Bounds on LiH₆⁷⁺ (line, R = 1.5 bohr) carried over from other molecules

Two electrons move in the continuum around fixed nuclei: Li, H(1), H(2), H(3), H(4), H(5) and H(6) lie on a line in that order, with spacing R, where R = 1.5. In atomic units Ĥ = h₁ + h₂ + 1/r₁₂, with h = −∇²/2 − 3/r_Li − 1/r_H(1) − 1/r_H(2) − 1/r_H(3) − 1/r_H(4) − 1/r_H(5) − 1/r_H(6). Energies omit the nuclear repulsion, 5·1/1.5 + 3/1.5 + 4·1/3 + 3/3 + 3·1/4.5 + 3/4.5 + 2·1/6 + 3/6 + 1/7.5 + 3/7.5 + 3/9 = 10.7. The point group is C∞v, of whose rotations about the z axis only multiples of 45° are used to sort the states. How well do certified results for other charges and sizes bound the energy E of its lowest singlet and triplet, with no new integral?

Bounds are rounded outwards (lower ones down, upper ones up), with L/κ and its weighted sum rounded down and the cost of missing charge up. Percentages come from the printed numbers.

Let another molecule have the certified lower bound L, and fit on some of these centres when enlarged κ times. Scaling gives κT − ΣZ/r + 1/r₁₂ ≥ L/κ with its charges Z, where T is the kinetic energy. From a library of solved molecules of comparable charge and size, a linear program picks some, with weights w that use no more repulsion than Ĥ has (Σw ≤ 1), and leave a share t = 1 − Σwκ ≥ 0 of T. If charges totalling z are missing once w is rounded down, they and tT are bounded like a hydrogenic atom, which costs z²/t for singlets and 5z²/(8t) for triplets. Then E is at least Σ wL/κ less that cost. Each row names a molecule, its charges and the centres that it is put on, and κ is the first two centres' distance here over that in the molecule (rounded up if irrational).

singlets of diatomics | L | κ | Z at Li | Z at H(1) | Z at H(2) | Z at H(3) | Z at H(4) | Z at H(5) | Z at H(6) | L/κ | w
LiHe³⁺ (3, 2) on Li, H(1) | −8.620 | 1.5/3 = 0.5 | 3 | 2 | 0 | 0 | 0 | 0 | 0 | −17.240 | 4/15
BLi⁶⁺ (5, 3) on Li, H(2) | −24.434 | 3/2.5 = 1.2 | 5 | 0 | 3 | 0 | 0 | 0 | 0 | −20.362 | 1/3
C₂¹⁰⁺ (6, 6) on H(3), H(4) | −44.857 | 1.5/1.25 = 1.2 | 0 | 0 | 0 | 6 | 6 | 0 | 0 | −37.381 | 1/6
C₂¹⁰⁺ (6, 6) on H(5), H(6) | −43.354 | 1.5/1.5 = 1 | 0 | 0 | 0 | 0 | 0 | 6 | 6 | −43.354 | 1/6
ON¹³⁺ (8, 7) on Li, H(1) | −73.250 | 1.5/1 = 1.5 | 8 | 7 | 0 | 0 | 0 | 0 | 0 | −48.834 | 1/15
weighted sum |  | 1 | 3 | 1 | 1 | 1 | 1 | 1 | 1 | −28.0961 | 1

No charge is missing, so E ≥ −28.0961.

singlets of up to six centres | L | κ | Z at Li | Z at H(1) | Z at H(2) | Z at H(3) | Z at H(4) | Z at H(5) | Z at H(6) | L/κ | w
BLiH⁷⁺ (5, 1, 3) on Li, H(1), H(2) | −25.371 | 1.5/1.5 = 1 | 5 | 1 | 3 | 0 | 0 | 0 | 0 | −25.371 | 0.053
B₃¹³⁺ (5, 5, 5) on H(4), H(5), H(6) | −42.865 | 1.5/1 = 1.5 | 0 | 0 | 0 | 0 | 5 | 5 | 5 | −28.577 | 0.121
LiHeH₂⁵⁺ (3, 1, 1, 2) on Li, H(1), H(2), H(3) | −9.020 | 1.5/2.5 = 0.6 | 3 | 1 | 1 | 2 | 0 | 0 | 0 | −15.034 | 0.29
LiHeH₂⁵⁺ (3, 1, 1, 2) on Li, H(2), H(4), H(6) | −9.020 | 3/2.5 = 1.2 | 3 | 0 | 1 | 0 | 1 | 0 | 2 | −7.517 | 0.13
LiHe₂H⁶⁺ (3, 1, 2, 2) on Li, H(1), H(2), H(3) | −9.972 | 1.5/2 = 0.75 | 3 | 1 | 2 | 2 | 0 | 0 | 0 | −13.296 | 0.079
LiH₅⁶⁺ (3, 1, 1, 1, 1, 1) on Li, H(1), H(2), H(3), H(4), H(5) | −10.378 | 1.5/1.5 = 1 | 3 | 1 | 1 | 1 | 1 | 1 | 0 | −10.378 | 0.261
N₂¹²⁺ (7, 7) on H(5), H(6) | −62.137 | 1.5/1 = 1.5 | 0 | 0 | 0 | 0 | 0 | 7 | 7 | −41.425 | 0.018
ON¹³⁺ (8, 7) on Li, H(1) | −73.250 | 1.5/1 = 1.5 | 8 | 7 | 0 | 0 | 0 | 0 | 0 | −48.834 | 0.045
weighted sum |  | 0.97925 | 2.905 | 0.998 | 0.998 | 0.999 | 0.996 | 0.992 | 0.991 | −16.8418 | 0.997

With z = 0.095 + 0.002 + 0.002 + 0.001 + 0.004 + 0.008 + 0.009 and t = 0.02075, E ≥ −16.8418 − 0.7056 = −17.5474.

singlets of up to seven centres | L | κ | Z at Li | Z at H(1) | Z at H(2) | Z at H(3) | Z at H(4) | Z at H(5) | Z at H(6) | L/κ | w
Li₂H₂⁶⁺ (3, 1, 1, 3) on Li, H(2), H(4), H(6) | −11.342 | 3/2 = 1.5 | 3 | 0 | 1 | 0 | 1 | 0 | 3 | −7.562 | 5/52
HeH₅⁵⁺ (2, 1, 1, 1, 1, 1) on Li, H(1), H(2), H(3), H(4), H(5) | −5.451 | 1.5/2 = 0.75 | 2 | 1 | 1 | 1 | 1 | 1 | 0 | −7.268 | 5/52
He₄H₂⁸⁺ (2, 2, 1, 2, 1, 2) on Li, H(1), H(2), H(3), H(4), H(5) | −11.381 | 1.5/1.25 = 1.2 | 2 | 2 | 1 | 2 | 1 | 2 | 0 | −9.485 | 5/52
H₇⁵⁺ (1, 1, 1, 1, 1, 1, 1) on Li, H(1), H(2), H(3), H(4), H(5), H(6) | −4.476 | 1.5/2 = 0.75 | 1 | 1 | 1 | 1 | 1 | 1 | 1 | −5.968 | 9/52
BeH₆⁸⁺ (4, 1, 1, 1, 1, 1, 1) on Li, H(1), H(2), H(3), H(4), H(5), H(6) | −16.936 | 1.5/1.5 = 1 | 4 | 1 | 1 | 1 | 1 | 1 | 1 | −16.936 | 7/13
weighted sum |  | 1 | 3 | 1 | 1 | 1 | 1 | 1 | 1 | −12.4903 | 1

No charge is missing, so E ≥ −12.4903. From above, the library's best singlet trial function for this shape, that of BeH₆⁸⁺ (4, 1, 1, 1, 1, 1, 1) on Li, H(1), H(2), H(3), H(4), H(5), H(6), with κ = 1, has T ≤ 13.613, 1/r₁₂ ≤ 2.185 and Σ1/r ≥ 7.359 at Li, 1.353 at H(1), 0.671 at H(2), 0.446 at H(3), 0.334 at H(4), 0.267 at H(5) and 0.222 at H(6), so E ≤ 13.613 + (2.185 − 3·7.359 − 1.353 − 0.671 − 0.446 − 0.334 − 0.267 − 0.222) ≤ −9.572.

triplets of diatomics | L | κ | Z at Li | Z at H(1) | Z at H(2) | Z at H(3) | Z at H(4) | Z at H(5) | Z at H(6) | L/κ | w
LiHe³⁺ (3, 2) on Li, H(1) | −7.841 | 1.5/3 = 0.5 | 3 | 2 | 0 | 0 | 0 | 0 | 0 | −15.682 | 0.348
BLi⁶⁺ (5, 3) on Li, H(2) | −19.815 | 3/2.5 = 1.2 | 5 | 0 | 3 | 0 | 0 | 0 | 0 | −16.513 | 0.174
C₂¹⁰⁺ (6, 6) on H(3), H(4) | −44.837 | 1.5/1.25 = 1.2 | 0 | 0 | 0 | 6 | 6 | 0 | 0 | −37.365 | 0.166
C₂¹⁰⁺ (6, 6) on H(5), H(6) | −44.837 | 1.5/1.25 = 1.2 | 0 | 0 | 0 | 0 | 0 | 6 | 6 | −37.365 | 0.113
C₂¹⁰⁺ (6, 6) on H(5), H(6) | −43.352 | 1.5/1.5 = 1 | 0 | 0 | 0 | 0 | 0 | 6 | 6 | −43.352 | 0.053
N₂¹²⁺ (7, 7) on Li, H(2) | −57.681 | 3/1.5 = 2 | 7 | 0 | 7 | 0 | 0 | 0 | 0 | −28.841 | 0.068
OBe¹⁰⁺ (8, 4) on Li, H(1) | −49.039 | 1.5/1.25 = 1.2 | 8 | 4 | 0 | 0 | 0 | 0 | 0 | −40.866 | 0.075
weighted sum |  | 0.9966 | 2.99 | 0.996 | 0.998 | 0.996 | 0.996 | 0.996 | 0.996 | −26.0793 | 0.997

With z = 0.01 + 0.004 + 0.002 + 0.004 + 0.004 + 0.004 + 0.004 and t = 0.0034, E ≥ −26.0793 − 0.1883 = −26.2676.

triplets of up to six centres | L | κ | Z at Li | Z at H(1) | Z at H(2) | Z at H(3) | Z at H(4) | Z at H(5) | Z at H(6) | L/κ | w
B₃¹³⁺ (5, 5, 5) on H(4), H(5), H(6) | −41.816 | 1.5/1 = 1.5 | 0 | 0 | 0 | 0 | 5 | 5 | 5 | −27.878 | 0.024
LiHeH₂⁵⁺ (3, 1, 1, 2) on Li, H(2), H(4), H(6) | −8.246 | 3/2.5 = 1.2 | 3 | 0 | 1 | 0 | 1 | 0 | 2 | −6.872 | 0.206
LiHe₂H⁶⁺ (3, 2, 1, 2) on H(6), H(5), H(4), H(3) | −10.073 | 1.5/2 = 0.75 | 0 | 0 | 0 | 2 | 1 | 2 | 3 | −13.431 | 0.103
BH₃⁶⁺ (5, 1, 1, 1) on Li, H(1), H(2), H(3) | −16.887 | 1.5/2 = 0.75 | 5 | 1 | 1 | 1 | 0 | 0 | 0 | −22.516 | 0.226
HeH₅⁵⁺ (2, 1, 1, 1, 1, 1) on Li, H(1), H(2), H(3), H(4), H(5) | −5.424 | 1.5/2 = 0.75 | 2 | 1 | 1 | 1 | 1 | 1 | 0 | −7.232 | 0.176
He₆¹⁰⁺ (2, 2, 2, 2, 2, 2) on Li, H(1), H(2), H(3), H(4), H(5) | −14.403 | 1.5/1.25 = 1.2 | 2 | 2 | 2 | 2 | 2 | 2 | 0 | −12.003 | 0.195
NeBe¹²⁺ (10, 4) on Li, H(1) | −71.957 | 1.5/1 = 1.5 | 10 | 4 | 0 | 0 | 0 | 0 | 0 | −47.972 | 0.045
NeB¹³⁺ (10, 5) on Li, H(1) | −76.907 | 1.5/1 = 1.5 | 10 | 5 | 0 | 0 | 0 | 0 | 0 | −51.272 | 0.004
FC¹³⁺ (9, 6) on H(6), H(5) | −72.637 | 1.5/1 = 1.5 | 0 | 0 | 0 | 0 | 0 | 6 | 9 | −48.425 | 0.017
weighted sum |  | 0.99495 | 2.98 | 0.992 | 0.998 | 0.998 | 0.995 | 0.994 | 0.994 | −15.3572 | 0.996

With z = 0.02 + 0.008 + 0.002 + 0.002 + 0.005 + 0.006 + 0.006 and t = 0.00505, E ≥ −15.3572 − 0.2972 = −15.6544.

triplets of up to seven centres | L | κ | Z at Li | Z at H(1) | Z at H(2) | Z at H(3) | Z at H(4) | Z at H(5) | Z at H(6) | L/κ | w
LiHeH₂⁵⁺ (3, 1, 1, 2) on Li, H(2), H(4), H(6) | −8.246 | 3/2.5 = 1.2 | 3 | 0 | 1 | 0 | 1 | 0 | 2 | −6.872 | 5/39
He₄H₂⁸⁺ (2, 2, 1, 2, 1, 2) on Li, H(1), H(2), H(3), H(4), H(5) | −11.343 | 1.5/1.25 = 1.2 | 2 | 2 | 1 | 2 | 1 | 2 | 0 | −9.453 | 5/39
H₇⁵⁺ (1, 1, 1, 1, 1, 1, 1) on Li, H(1), H(2), H(3), H(4), H(5), H(6) | −4.457 | 1.5/2 = 0.75 | 1 | 1 | 1 | 1 | 1 | 1 | 1 | −5.943 | 8/39
BeH₆⁸⁺ (4, 1, 1, 1, 1, 1, 1) on Li, H(1), H(2), H(3), H(4), H(5), H(6) | −13.404 | 1.5/1.5 = 1 | 4 | 1 | 1 | 1 | 1 | 1 | 1 | −13.404 | 7/13
weighted sum |  | 1 | 3 | 1 | 1 | 1 | 1 | 1 | 1 | −10.5296 | 1

No charge is missing, so E ≥ −10.5296. From above, the library's best triplet trial function for this shape, that of BeH₆⁸⁺ (4, 1, 1, 1, 1, 1, 1) on Li, H(1), H(2), H(3), H(4), H(5), H(6), with κ = 1, has T ≤ 9.204, 1/r₁₂ ≤ 0.576 and Σ1/r ≥ 4.616 at Li, 1.915 at H(1), 1.158 at H(2), 0.649 at H(3), 0.423 at H(4), 0.315 at H(5) and 0.253 at H(6), so E ≤ 9.204 + (0.576 − 3·4.616 − 1.915 − 1.158 − 0.649 − 0.423 − 0.315 − 0.253) ≤ −8.781.

Solving this system directly shows the losses. In brackets is each bound's distance from the direct upper bound, relative to the ionization energy (the ion's ground energy, from a separate trial function, less this level's upper bound: −6.148 + 10.602 = 4.454 for ¹Σ⁺, −6.148 + 9.431 = 3.283 for ³Σ⁺):

spin | direct enclosure | direct, without electron repulsion | carried lower bounds | carried upper bound
singlet | [−10.6022480, −10.6022333] | −12.300 (38%) | −28.0961 (393%), −17.5474 (156%), −12.4903 (42%) | −9.572 (23%)
triplet | [−9.43384, −9.43106] | −9.861 (13%) | −26.2676 (513%), −15.6544 (190%), −10.5296 (33%) | −8.781 (20%)